The lowest energy per electron in the attractive Hubbard model on the zigzag ladder

Spin-½ electrons move on an infinite one-dimensional lattice. The bonds are of two types:
  α (first neighbours): j–(j+1), with t = 1
  β (second neighbours): j–(j+2), with t = −1
Each site has four bonds.

  H = −Σ_bonds t T_ij + Σ_sites U d_i,

with T_ij = Σ_σ (c†_iσ c_jσ + h.c.), n_i = n_i↑ + n_i↓ and d_i = n_i↑ n_i↓. Here U = −1. What is the least x = x_c for which H + xN ≥ 0 at every electron number N? Then −x_c is the infimum of the energy per electron.

Bounds are rounded outwards (lower ones down, upper ones up), and Lanczos's values of Δ up. Percentages come from the printed bounds.

A lower bound on x_c. A pair of energy Δ shows that x_c ≥ −Δ/2. The one-electron band is ε = −2 cos k + 2 cos 2k. Apply c†_i↑ c†_i↓, summed over the cells R with phase exp(ikR) at k = 0, to the empty lattice. Lanczos's recursion from this state has the diagonal elements −1, 3, 1, 30/13, 76616/55705 and squared couplings 16, 11, 104/11, 17140/1859. Two vectors give Δ = 1 − √(4 + 16) ≤ −3.4721, and further ones −4.1716, −4.4194 and −4.5139.
A larger basis has every configuration, up to translation, that H reaches in a few steps from a pair within one site. With 49 of them, the lowest Δ is about −4.630 at k = 0, −4.155 at π/6, −3.021 at π/3, −3.000 at π/2, −4.059 at 2π/3, −4.538 at 5π/6 and −4.122 at π. At k = 0 the proved bounds are:
steps | configurations | x_c is at least
1 | 5 | 1.7912
2 | 9 | 2.1188
3 | 13 | 2.2383
4 | 17 | 2.2840
6 | 25 | 2.3076
9 | 37 | 2.3134
12 | 49 | 2.3150
One electron at k = 5π/12 has energy at most −2.2496, so x_c ≥ 2.2496, which is no better.

An upper bound. Spread the terms of one cell of H + xN over equivalent places in a cluster operator h, or in several (I, II, …). The whole is then a positive sum of symmetric copies of these, so if the empty state is lowest in each, it is an exact ground state. The table has the least x for which this was proved, with each type of term's total shared equally and with the shares optimized. In equal sharing, each of several clusters counts once for every symmetric copy that it has per cell.
row | sites | bonds | equal weights | optimized | excess over 2.315 | seconds
(a) | 0 1; 0 2 | 1α; 1β | 4.258 | 4.258 | 84% | <0.1
(b) | 0 1 2 | 2α 1β | 3.262 | 2.536 | 9.5% | <0.1
(c) | 0 1 2 3 | 3α 2β | 2.884 | 2.499 | 7.9% | <0.1
(d) | 0 1 2 3 4 | 4α 3β | 2.623 | 2.460 | 6.3% | 0.1
(e) | 0 1 2 3 4 5 | 5α 4β | 2.705 | 2.434 | 5.1% | 0.2
(f) | 0 1 2 3 4 5 6 | 6α 5β | 2.625 | 2.414 | 4.3% | 0.7

Row (a), with sites numbered from 1 as listed, has bonds α 12 in I and β 12 in II. At x = 4.26, take
  h on I = −T_12 − 0.5(d_1 + d_2)/2 + 2.13(n_1 + n_2)/2.
  h on II = T_12 − 0.5(d_1 + d_2)/2 + 2.13(n_1 + n_2)/2.
With 1, 2, … electrons the lowest levels are all positive: about 0.07, 0.001, 1.95, 3.76 on I; 0.07, 0.001, 1.95, 3.76 on II. So x_c ≤ 4.26. The table's 4.258 has a separate certificate, not shown, with less rounded coefficients.

Row (b) has bonds α 12 23, β 13. At x = 2.54, take
  h = −(T_12 + T_23)/2 + T_13 − 1.039(d_1 + d_3)/2 + 0.039 d_2 + 2.304(n_1 + n_3)/2 + 0.236 n_2.
The levels are all positive: about 0.003, 0.003, 0.005, 0.009, 2.15, 4.08. So x_c ≤ 2.54. The table's 2.536 has a separate certificate.

Row (c) has bonds α 12 23 34, β 13 24. At x = 2.51, take
  h = −0.534(T_12 + T_34)/2 − 0.466 T_23 + (T_13 + T_24)/2 − 1.122(d_1 + d_4)/2 + 0.122(d_2 + d_3)/2 + 1.42(n_1 + n_4)/2 + 1.09(n_2 + n_3)/2.
The levels are all positive: about 0.002, 0.006, 0.01, 0.02, 0.58, 1.00, 2.51, 4.02. So x_c ≤ 2.51. The table's 2.499 has a separate certificate.

Row (d) has bonds α 12 23 34 45, β 13 24 35. At x = 2.46, take
  h = −0.472(T_12 + T_45)/2 − 0.528(T_23 + T_34)/2 + 0.985(T_13 + T_35)/2 + 0.015 T_24 − 0.341(d_1 + d_5)/2 + 0.044(d_2 + d_4)/2 − 0.703 d_3 + 1.006(n_1 + n_5)/2 + 0.258(n_2 + n_4)/2 + 1.196 n_3.
The levels are all positive: about 0.003, 0.00006, 0.002, 0.0001, 0.02, 0.05, 0.60, 1.11, 2.64, 3.92. So x_c ≤ 2.46.

Row (f) is best, and equal weights reach only 2.623. Result: 2.315 ≤ x_c ≤ 2.414. So no larger complex can lie more than 0.099 per electron below the best of the trial states. The upper bound comes from row (f), by a separate certificate that is not shown.